Temple and Schur bounds for Mn₄ as a cubane

All 4 sites are Mn²⁺ (s = 5/2). H = Σ J Sᵢ·Sⱼ over 6 bonds (model values, cm⁻¹):
J = 3 on 1–3, 2–4, 3–4
J = 2 on 1–2, 2–3
J = 1 on 1–4
Bound E(S), the lowest energy of total spin S, and find the ground state's spin.

Bounds are rounded outwards (lower ones down, upper ones up), and the squared elements w and the terms of Schur's sum are rounded up. Errors and differences come from the printed numbers.

With S(…) summing spins, H is H₀ = S₁·S₄ + 3 S(1,4)·S₃ + 2 S(1,3,4)·S₂ plus V = S₂·S₄. If S(1,4) and S(1,3,4) have spins a and b, H₀ has Kambe's levels ε = −a(a+1) + 0.5 b(b+1) + S(S+1) − 30.625. Also S₂·S₄ ≥ −(5/2)×(5/2 + 1) = −8.75.

By Weyl, a sector's nth level is at least its nth ε − 8.75; ρ is this bound for n = 2. Its first Kambe state has ⟨H⟩ = η ≥ E, where each bond of V adds J × projection factors × the dot product of the groups it joins. V's squared elements w to other states follow from 6j symbols, and only nonzero ones are listed. Temple gives E ≥ η − Σw/(ρ − η) if η < ρ. The Schur complement gives E ≥ L if L < ρ and Σ w/(ε − 8.75 − L) ≤ η − L.

S = 0, 6 multiplets: (a, b) = (5, 5/2) at ε = −56.25, (4, 5/2) at −46.25, (3, 5/2) at −38.25, (2, 5/2) at −32.25, …
  η = −56.25 + 1×(6/7)×(−35/4) = −63.75, and ρ = −55.
  To (4, 5/2) at −46.25: w < 1.91
  Temple: E ≥ −63.75 − 1.91/8.75 ≥ −63.969.
  Schur: L = −63.964 works, as 1.91/8.964 ≤ 0.2131 ≤ 0.214.

S = 1, 15 multiplets: (a, b) = (5, 5/2) at ε = −54.25, (5, 7/2) at −50.75, (4, 3/2) at −46.75, (4, 5/2) at −44.25, …
  η = −54.25 + 1×(6/7)×(−31/4) = −1705/28, between −60.89286 and −60.89285, and ρ = −59.5.
  To (5, 7/2) at −50.75: w < 0.76531
  To (4, 3/2) at −46.75: w < 1.426
  To (4, 5/2) at −44.25: w < 1.4982
  To (4, 7/2) at −40.75: w < 0.0094483
  Temple: E ≥ −60.89286 − 3.6989583/1.39285 ≥ −63.549, worse than Weyl's −63.
  Schur: L = −61.654 works, as 0.76531/2.154 + 1.426/6.154 + 1.4982/8.654 + 0.0094483/12.154 ≤ 0.3553 + 0.23172 + 0.17313 + 0.00078 = 0.76093 ≤ 0.76114.

Diagonalization certifies −63.904394 ≤ E(0) ≤ −63.904393. Errors from that upper end, relative to η − E ≈ −63.75 + 63.904393 = 0.154393, with Schur and Ritz keeping the lowest Kambe states exactly:
  Weyl: ≥ −65 (710%)
  Temple: ≥ −63.969 (42%)
  1 state: ≥ −63.964 (39%), ≤ −63.75 (100%)
  2 states: ≥ −63.9056 (0.78%), ≤ −63.9009 (2.3%)
  3 states: ≥ −63.904413 (0.013%), ≤ −63.904332 (0.040%)
Second-order perturbation theory, −63.75 − 1.91/10 ≈ −63.941, is too low by 24% of η − E.

For other spins Weyl gives E(2) ≥ −59 from (5, 5/2), E(3) ≥ −53 from (5, 5/2), E(4) ≥ −45 from (5, 5/2), and no less for the rest. So S = 0 is lowest, by between −61.654 + 63.904393 = 2.250393 and −60.89285 + 63.904394 = 3.011544 cm⁻¹.